Two electrons on a ring with a sideways force

Two electrons (ħ = m = 1) move in the continuum on a ring of circumference 8, with −4 ≤ x ≤ 4, in the potential v(x) = −0.2 cos(πx/4). They have the softened Coulomb repulsion w(r) = 2/√(r² + 0.0625) along the chord r = (8/π)|sin(πΔx/8)|. E is the lowest singlet without flux. What does a flux Φ of half a quantum do?

Bounds, including those on w and one-electron levels, are rounded outwards (lower ones down, upper ones up). Gaps come from the printed numbers.

The lowest one-electron levels are:
Φ | orbital | free wavenumber | energy to first order in v | certified at least
0 | 1 | 0 | 0 + 0 | −0.057
0 | 2, 3 | ±(1/4)π | 0.308 + 0 ± 0 | 0.297, 0.353
½ | 1, 2 | ±(1/8)π | 0.077 + 0 ± 0.100 | −0.037, 0.158
Dropping w gives E ≥ −2 × 0.057 = −0.114, and w ≥ w(8/π) ≥ 0.781 raises that to 0.667.

A preliminary trial state gives E ≤ 1.07. Bazley's inequality w ≥ P[P(w + c)⁻¹P]⁻¹P − c holds for any projection P and shift c > 0. If P keeps the orbital products with energy under the cutoff 1.07 + c, all others stay at or above 1.07, and a finite matrix gives the bound. For the orbitals (1,1) alone, ⟨w⟩ ≈ 2.287 would become 1/0.4879 − 0.5 ≈ 1.550 at c = 0.5. The cutoff 1.57 keeps ten singlets and gives 1.062. The best trial state's main configurations in the first eight orbitals have these uncertified weights.
orbitals | energy | in that matrix's lowest state | in the best trial state
(1,1) | −2 × 0.057 = −0.114 | 0.5423 | 0.5394
(1,3) | −0.057 + 0.353 = 0.296 | 0.2501 | 0.2513
(2,2) | 2 × 0.297 = 0.594 | 0.1465 | 0.1476
(3,3) | 2 × 0.353 = 0.706 | 0.0611 | 0.0616
all others | – | under 0.0005 | 0.0001

Rayleigh–Ritz gives upper bounds, and gaps are relative to w's effect, 1.18.
c | cutoff | states | lower | upper | gap | time
0.5 | 1.57 | 10 | 1.06251 | 1.06304 | 0.045% | 20 ms
3 | 4.07 | 25 | 1.06270 | 1.06300 | 0.025% | 20 ms
10 | 11.07 | 61 | 1.062814 | 1.062877 | 0.0053% | 30 ms
30 | 31.07 | 166 | 1.0628394 | 1.0628461 | 0.00057% | 50 ms
So 1.0628394 ≤ E ≤ 1.0628461. The trial state has ⟨w⟩ ≈ 0.917 and largest natural occupations 1.442, 0.295, 0.263, under 0.001.

The same method encloses the other states.
state | bound without w | main orbitals and weight | lower | upper | minus E
lowest triplet at Φ = 0 | 0.240 | (1,2), 93% | 1.2082727 | 1.2082807 | [0.1454266, 0.1454413]
lowest singlet at Φ = ½ | −0.074 | (1,1), 40% | 1.2020144 | 1.2020228 | [0.1391683, 0.1391834]
lowest triplet at Φ = ½ | 0.121 | (1,2), 96% | 1.0680015 | 1.0680085 | [0.0051554, 0.0051691]
The flux raises the ground state by between 0.0051554 and 0.0051691. The ground state is a singlet at Φ = 0 and a triplet at Φ = ½.

Other repulsions give:
w | ground state at Φ = 0 | at Φ = ½ | shift
0.2/√(r² + 0.0625) | singlet [0.08691, 0.08694] | singlet [0.15476, 0.15479] | [0.06782, 0.06788]
0.5/√(r² + 0.0625) | singlet [0.30580, 0.30584] | triplet [0.36948, 0.36950] | [0.06364, 0.06370]
1/√(r² + 0.0625) | singlet [0.58482, 0.58485] | triplet [0.60806, 0.60808] | [0.02321, 0.02326]
3/√(r² + 0.0625) | singlet [1.51254, 1.51255] | triplet [1.51412, 1.51413] | [0.00157, 0.00159]